Weighted clusters for the spin-1/2 XXZ model on a six-coordinated tetragonal net, J = (0.2, −1), Δ = 1.5

Spins 1/2 sit on an infinite six-coordinated tetragonal net. Its 3D cell has four sites (A1 to A4), and A3(1,0,0) is A3 shifted by (1,0,0) cells. Each cell's twelve bonds form two symmetry classes:
class 1, J₁ = 0.2: A1–A3(1,0,0), A1–A3(1,0,−1), A2–A4(0,1,0), A2–A4(0,1,1) (making chains)
class 2, J₂ = −1: A1–A2, A1–A2(0,0,2), A1–A4, A1–A4(0,0,2), A2–A3, A2–A3(0,0,−2), A3–A4, A3–A4(0,0,2) (making one-dimensional strands)
H = Σ J (SˣᵢSˣⱼ + SʸᵢSʸⱼ + Δ SᶻᵢSᶻⱼ) counts each bond once, with Δ = 1.5 and ħ = 1. Bound the ground-state energy per site, e.

Bounds are rounded outwards (lower ones down, upper ones up). Gaps and percentages come from the printed numbers.

Let t₁, t₂ be the means of ⟨SˣSˣ + SʸSʸ⟩ over each class and z₁, z₂ those of ⟨SᶻSᶻ⟩ over each class. Then e = 0.2 t₁ − 2t₂ + 0.3 z₁ − 3z₂. One bond splits by its total Sᶻ, with levels −0.175, 0.025, 0.075 in class 1; −0.125, 0.875, −0.375 in class 2. Term by term, e ≥ −0.175 − 2 × 0.375 = −0.9250.

Any state bounds e from above. These repeat a unit along the given cell vectors, perhaps with commuting or disjoint gates on top, so that interval arithmetic can evaluate them on the infinite lattice.
optimized unit | repeated by | e ≤
eight unentangled spins | (1,1,0) (1,−1,−1) (0,0,1) | −0.825 + 10⁻⁶
eight spins with 24 commuting gates exp(−iθSᶻSᶻ), one a bond, in local axes | (1,1,0) (1,−1,−1) (0,0,1) | −0.8265
one 16-site cluster | (1,1,0) (1,−1,−1) (0,0,2) | −0.8254
one 16-site cluster joined by four 4-site gates | (1,1,0) (1,−1,−1) (0,0,2) | −0.8254

For Anderson's cluster bound, spread one cell's total couplings, 0.8 for t₁, −8 for t₂, 1.2 for z₁ and −12 for z₂, over the matching terms in a cluster, to make an operator W. Averaged over its symmetry copies, ⟨W⟩ = 4e in the ground state, so e ≥ λ/4 for its lowest eigenvalue λ. The weights can be tuned, and other terms added with weights that cancel over equivalent places, since neither changes that average. These are six of 50 clusters tried with tuned weights, each the best trade-off of bound and simplicity in its size range, except V, picked as a weaker contrast:
I, a hexagon: A1, A4, A2(0,−1,0), A4(0,0,1), A1(0,0,−1), A3(1,0,−1)
II, a hexagon with two of its 24 neighbours: A1, A4, A2(0,−1,0), A4(0,0,1), A1(0,0,1), A3(1,0,0), A2(0,−1,1), A3(1,0,−1)
III, a hexagon with four of its 24 neighbours: A1, A4, A2(0,−1,0), A4(0,0,1), A1(0,0,1), A3(1,0,0), A1(0,0,−1), A4(0,0,2), A2(0,−1,1), A3(1,0,−1)
IV, a class-2 square with eight of its 14 neighbours: A1, A2, A3, A2(0,0,2), A4, A4(0,0,2), A4(0,1,1), A4(0,1,2), A1(−1,0,0), A3(1,0,0), A1(−1,0,1), A3(1,0,−1)
V, a class-1 bond with eight of its ten neighbours and two further sites: A1, A3(1,0,0), A2(1,0,0), A4(1,0,0), A2(0,0,2), A4(0,0,2), A3, A1(1,0,0), A2, A4, A2(1,0,2), A4(1,0,2)
VI, a class-2 square with ten of its 14 neighbours: A1, A2, A3, A2(0,0,2), A4, A4(0,0,2), A4(0,1,1), A4(0,1,2), A4(0,1,0), A4(0,1,3), A1(−1,0,0), A3(1,0,0), A1(−1,0,1), A3(1,0,−1)

The table has certified lower bounds on e, with the number of free weights in brackets. The gap is from a row's best bound to the best trial state's energy, relative to that energy's magnitude, 0.8265.
cluster | sites | bonds by class | equal weights | tuned weights | added pair terms | added four-site terms | gap | seconds
I | 6 | 4+2 | −0.8302 | none free | none free | none free | 0.45% | 0.1
II | 8 | 6+2 | −0.8287 | −0.8286 (4) | −0.8279 (12) | −0.8278 (53) | 0.16% | 0.6
III | 10 | 8+4 | −0.8284 | −0.8281 (2) | −0.8276 (8) | not run | 0.13% | 0.6
IV | 12 | 6+8 | −0.8287 | −0.8279 (4) | −0.8275 (18) | not run | 0.12% | 2
V | 12 | 1+16 | −0.8391 | −0.8324 (6) | −0.8292 (10) | not run | 0.33% | 1
VI | 14 | 8+8 | −0.8280 | −0.8272 (6) | −0.8271 (30) | not run | 0.073% | 9

Number the sites of I from 1 to 6. Equal weights put 0.2 for t₁ on 1–6, 2–3, 3–4, 5–6; −4 for t₂ on 1–2, 4–5; 0.3 for z₁ on 1–6, 2–3, 3–4, 5–6; −6 for z₂ on 1–2, 4–5. For total Sᶻ = 0, 1, 2, 3, W's lowest levels are −3.0235, −3.3206, −3.0171, −2.7000. Interval Cholesky factorization proves W ≥ −3.3206, so e ≥ −0.8302.

The best lower bound is the table's entry for VI with added pair terms, whose certificate isn't printed. So −0.8271 ≤ e ≤ −0.8265. Quantum Monte Carlo on 896 sites at temperature 1/40 gives an uncertified −0.8270 ± 0.0001.

Retuning cluster IV, without added terms, at other values of Δ gives these bounds, beside its uncertified means:
Δ | e ≥ | t₁ | t₂ | z₁ | z₂
0 | −0.6387 | −0.20 | 0.30 | −0.01 | −0.06
0.5 | −0.5902 | −0.25 | 0.29 | −0.02 | −0.04
1 | −0.5694 | −0.24 | 0.17 | −0.12 | 0.08
2 | −1.1021 | −0.02 | 0.0003 | −0.25 | 0.25
2.5 | −1.3764 | −0.01 | 0.0001 | −0.25 | 0.25
3.5 | −1.9260 | −0.01 | 0.00 | −0.25 | 0.25
Used as a trial state at another Δ, the original ground state has energy e + (0.2 z₁ − 2z₂)(Δ − 1.5), which can't be below that row's bound. Since e ≤ −0.8265, Δ = 1 gives 0.2 z₁ − 2z₂ ≤ (−0.5694 + 0.8265)/(−0.5) ≤ −0.514.